Confining the equilibrium size of ¹A₂″ in two electrons on four charges 3/4 (centred triangle)

Two electrons move in the continuum around fixed point charges: X(2), X(3) and X(4) form an equilateral triangle, at a distance R from X(1) at its centre. In atomic units Ĥ = h₁ + h₂ + 1/r₁₂ + C/R, with h = −∇²/2 − (3/4)/r_X(1) − (3/4)/r_X(2) − (3/4)/r_X(3) − (3/4)/r_X(4). Here C/R is the centres' exact repulsion, so C is 3·(9/16)/1 + 3·(9/16)/1.732 ≈ 2.662. The point group is D3h, with X(1) at (0, 0, 0)R, X(2) at (1.00, 0, 0)R, X(3) at (−0.50, 0.87, 0)R and X(4) at (−0.50, −0.87, 0)R. E(R) is the lowest level in ¹A₂″ (transforming like z). Where is its minimum, with the shape held fixed?

Bounds are rounded outwards (lower ones down, upper ones up), C is rounded down in the bound for small R, and each chord's constant term comes from its rounded slope. Gaps and the percentage come from the printed numbers, and the gaps are rounded up.

At each size, h is replaced by certified lower bounds on its levels, and 1/r₁₂ by the smaller (Q r₁₂ Q)⁻¹ on a set Q of orbital pairs. That is Bazley's lower bound on E, and it also gives a ρ below the next level. A normalized ψ of K correlated Gaussians gives the upper bound λ, with residual r = (Ĥ − λ)ψ. For a shift c that makes Ĥ + c positive, (Ĥ − E)(Ĥ − ρ)/(Ĥ + c) ≥ 0. This weighted form of Temple's inequality puts E within the gap μ(ρ + c)/(ρ − λ) of λ, for a certified μ ≥ ⟨r|(Ĥ + c)⁻¹|r⟩, rounded up far enough to cover the rounding of λ. An uncertified scan with a small basis locates the well and guides the choice of sizes. At R = 3.35, where ρ = −0.382 and c = 2.096:

K | λ | weighted gap
8 | −0.4398 | 0.00453·1.714/0.0578 ≤ 0.1344
16 | −0.4418 | 0.000900·1.714/0.0598 ≤ 0.0258
32 | −0.44212 | 0.000142·1.714/0.06012 ≤ 0.00405
64 | −0.442179 | 2.42×10⁻⁵·1.714/0.060179 ≤ 0.000690
128 | −0.442186 | 4.67×10⁻⁶·1.714/0.060186 ≤ 0.000133

The well's lowest upper bound is U = −0.442186, at R = 3.35. Other sizes, each with its own c, can do with fewer Gaussians where they lie well above that:

R | Bazley | ρ | K | λ | weighted gap | best lower bound L | seconds
1 | 0.1509 | 0.364 | 8 | 0.162 | 0.00637·3.803/0.202 ≤ 0.120 | 0.1509 | 12
2.3 | −0.4175 | −0.290 | 32 | −0.40998 | 0.000134·2.003/0.11998 ≤ 0.00224 | −0.41222 | 17
3.03 | −0.4459 | −0.370 | 128 | −0.4402213 | 3.92×10⁻⁶·1.762/0.0702213 ≤ 0.0000984 | −0.4403197 | 90
3.25 | −0.4467 | −0.378 | 128 | −0.4419848 | 3.67×10⁻⁶·1.733/0.0639848 ≤ 0.0000995 | −0.4420843 | 86
3.35 | −0.4467 | −0.382 | 128 | −0.442186 | 4.67×10⁻⁶·1.714/0.060186 ≤ 0.000133 | −0.442319 | 90
3.5 | −0.4461 | −0.386 | 128 | −0.441944 | 7.46×10⁻⁶·1.704/0.055944 ≤ 0.000228 | −0.442172 | 74
3.67 | −0.4447 | −0.390 | 128 | −0.441045 | 4.76×10⁻⁶·1.695/0.051045 ≤ 0.000159 | −0.441204 | 90
4.4 | −0.4357 | −0.404 | 128 | −0.432842 | 4.79×10⁻⁶·1.662/0.028842 ≤ 0.000277 | −0.433119 | 80
5.5 | −0.4298 | −0.431 | 32 | −0.416 | no bound | −0.4298 | 12
7 | −0.4285 | −0.429 | 32 | −0.398 | no bound | −0.4285 | 13
10 | −0.4027 | −0.403 | 32 | −0.377 | no bound | −0.4027 | 17
12 | −0.4006 | −0.402 | 32 | −0.371 | no bound | −0.4006 | 14

Scaling lengths by R turns R²Ĥ into a kinetic energy plus R times a fixed potential, so R²E is concave and lies above its chords. Between sizes a and b, R²(E − U) is therefore at least its own chord less |U|(R − a)(b − R). Give each size with L > U the reach w = R√((L − U)/|U|), rounded down. By Cauchy–Schwarz, E stays above U between two sizes whose reaches add up to more than the step between them:

R | L − U | w | w + next w, against the step
1 | 0.593086 | 1.15 | 1.748 > 1.3
2.3 | 0.029966 | 0.598 | 0.794 > 0.73
3.03 | 0.0018663 | 0.196 | 0.2452 > 0.22
3.25 | 0.0001017 | 0.0492 | —
3.35 | −0.000133 | no reach | —
3.5 | 0.000014 | 0.0196 | 0.1916 > 0.17
3.67 | 0.000982 | 0.172 | 0.802 > 0.73
4.4 | 0.009067 | 0.63 | 1.55 > 1.1
5.5 | 0.012386 | 0.92 | 2.15 > 1.5
7 | 0.013686 | 1.23 | 4.21 > 3
10 | 0.039486 | 2.98 | 6.66 > 2
12 | 0.041586 | 3.68 | —

For small R, uniting the centres and dropping the electrons' repulsion (1s², charge 3) gives E ≥ −9 + 2.6617/R, which is at least −0.13 up to R = 0.3. Its reach there is 0.252, and 1.402 > 0.7 joins it to R = 1. Over R ≤ 12, then, E is lowest between R = 3.25 and 3.5 (±3.7%), which proves a local minimum. The chords there, rounded down to R²E ≥ 4.898796 − 2.944096R and 5.145976 − 3.017881R, keep E above −0.44234 and −0.44247, so that minimum is in [−0.44247, −0.442186]. Reaching R = 12 from there costs at least 0.041586. The minimum is at least 0.12003 above separated centres with one 1s electron on a charge 3/4 and one 1s electron on another charge 3/4 (−9/32 − 9/32 = −0.5625). Bazley's bounds alone first exceed U at R = 2.3 and 4.4, going outwards.